Vibrational levels v = 0 to 7 of ³⁹K³²S

The ²Π state of ³⁹K³²S, not rotating and with electron spin ignored, is modelled in cm⁻¹ on the whole line by

H = −1.161 d²/dx² + V, V = 13940y² + 300y³ + 1100y⁴ − 300y⁵, y = 1 − e⁻ˣ < 1.

Here x = 1.1(r − 2.858) for a bond length r in Å, and the reduced mass 17.562 u gives the kinetic coefficient K = 1.161. V was fitted to CCSD(T)/def2-TZVPP energies from 2.54 to 3.34 Å (rms error 2 cm⁻¹ about its unrounded minimum) and made to keep a single well outside that range; the rounded numbers define H.

Enclose the eigenvalues E₀ < … < E₇. Could a single Morse curve have these 8 levels? All claims are about this model, not about experiment.

Bounds, including derived ones and any figure marked "at least", are rounded outwards (lower ones down, upper ones up). Unless stated otherwise, widths and differences come from the printed numbers.

A lower bound on E₇ from a trial function needs one on E₈ first. The Morse curve M = 14100(y + 0.0008)² − 8 lies under V, since V − M ≈ 7.991 − 22.56y − 160y² + 300y³ + 1100y⁴ − 300y⁵ is never negative for y ≤ 1 (Sturm's theorem). Its levels, 256.0961(v + ½) − 1.161(v + ½)² − 8, are lower bounds by the min–max principle: E₀ ≥ 119.7, E₁ ≥ 373.5, E₂ ≥ 624.9, E₃ ≥ 874.1, E₄ ≥ 1120.9, E₅ ≥ 1365.4, E₆ ≥ 1607.5, E₇ ≥ 1847.4 and E₈ ≥ 2084.9.

As trial functions take φ_v = exp(−(109.68 − v)x − 110.1e⁻ˣ) L_v^(219.36 − 2v)(220.2e⁻ˣ), with L a Laguerre polynomial. They are the eigenfunctions of a Morse curve close to 14074(y + 0.000727)², and their mean energies ε and variances σ² are rational. Kato's inequalities, ε − σ²/(β − ε) ≤ E_v ≤ ε + σ²/(ε − α) for E_(v−1) ≤ α < ε < β ≤ E_(v+1), pass each level's best bound so far to its neighbour. Going down, the first step is 1852.27834 − 13.557/(2084.9 − 1852.27834) for E₇. Going up from E₀ ≤ 127.0081, the first step is 379.46228 + 4.0132/252.45418 for E₁.

v | ε | σ² | lower | upper
0 | 127.00802 | 1.753 | 127.0010 | 127.0081
1 | 379.46228 | 4.0132 | 379.4462 | 379.4782
2 | 629.93127 | 4.8591 | 629.9117 | 629.9507
3 | 878.40864 | 4.6158 | 878.3899 | 878.4273
4 | 1124.88815 | 4.0457 | 1124.8716 | 1124.9046
5 | 1369.36364 | 4.3003 | 1369.3459 | 1369.3813
6 | 1611.82903 | 6.8734 | 1611.8004 | 1611.8574
7 | 1852.27834 | 13.557 | 1852.2200 | 1852.3348

Lehmann's method uses all functions at once: if (H − λ)(H − 2084.9) is negative on a j-dimensional space, at least j levels lie between λ and 2084.9, and as at most 8 lie below that, E_(8−j) > λ. Take exp(−(102.68 + k)x − 110.1e⁻ˣ) for k = 0, …, N − 1, which span φ₀ to φ₇ at N = 8. With Ritz values from above, the widths for some of the levels, in parts per million of the fundamental (252.5 cm⁻¹), are as follows. The first row is the table above, and the others are taken before rounding. Only the first row's time includes optimizing the exponents.

functions | E₀ | E₁ | E₃ | E₅ | E₆ | E₇ | time
one each | 28 | 130 | 150 | 140 | 230 | 450 | 700 ms
N = 8 | <0.001 | 0.0014 | 0.26 | 16 | 39 | 180 | 8 ms
N = 12 | <0.001 | <0.001 | <0.001 | <0.001 | 0.0086 | 2.5 | 10 ms
N = 16 | <0.001 | <0.001 | <0.001 | <0.001 | <0.001 | <0.001 | 20 ms

For v = 3 and 4, ε is provably below E_v (by up to 0.0013), so the mean alone would have been a false upper bound. The best of these enclosures for ³⁹K³²S, rounded outwards, are:

v | E_v | E_v − 2E_(v−1) + E_(v−2)
0 | [127.00191, 127.00192] | –
1 | [379.45909, 379.45910] | –
2 | [629.93085, 629.93086] | [−1.98544, −1.98540]
3 | [878.40995, 878.40996] | [−1.99268, −1.99264]
4 | [1124.88928, 1124.88929] | [−1.99979, −1.99975]
5 | [1369.36186, 1369.36187] | [−2.00677, −2.00673]
6 | [1611.82088, 1611.82089] | [−2.01358, −2.01354]
7 | [1852.25967, 1852.25968] | [−2.02025, −2.02021]

A Morse spectrum has equal second differences, so these levels are not one. Extrapolating it from the lowest three gives 21E₂ − 35E₁ + 15E₀ for v = 7. That lies in [1852.50800, 1852.50871], and is too high by at least 0.24 cm⁻¹.

Gaps and ratios use the printed bounds unless stated. Intermediate decimals and uncertified values are each rounded from full precision.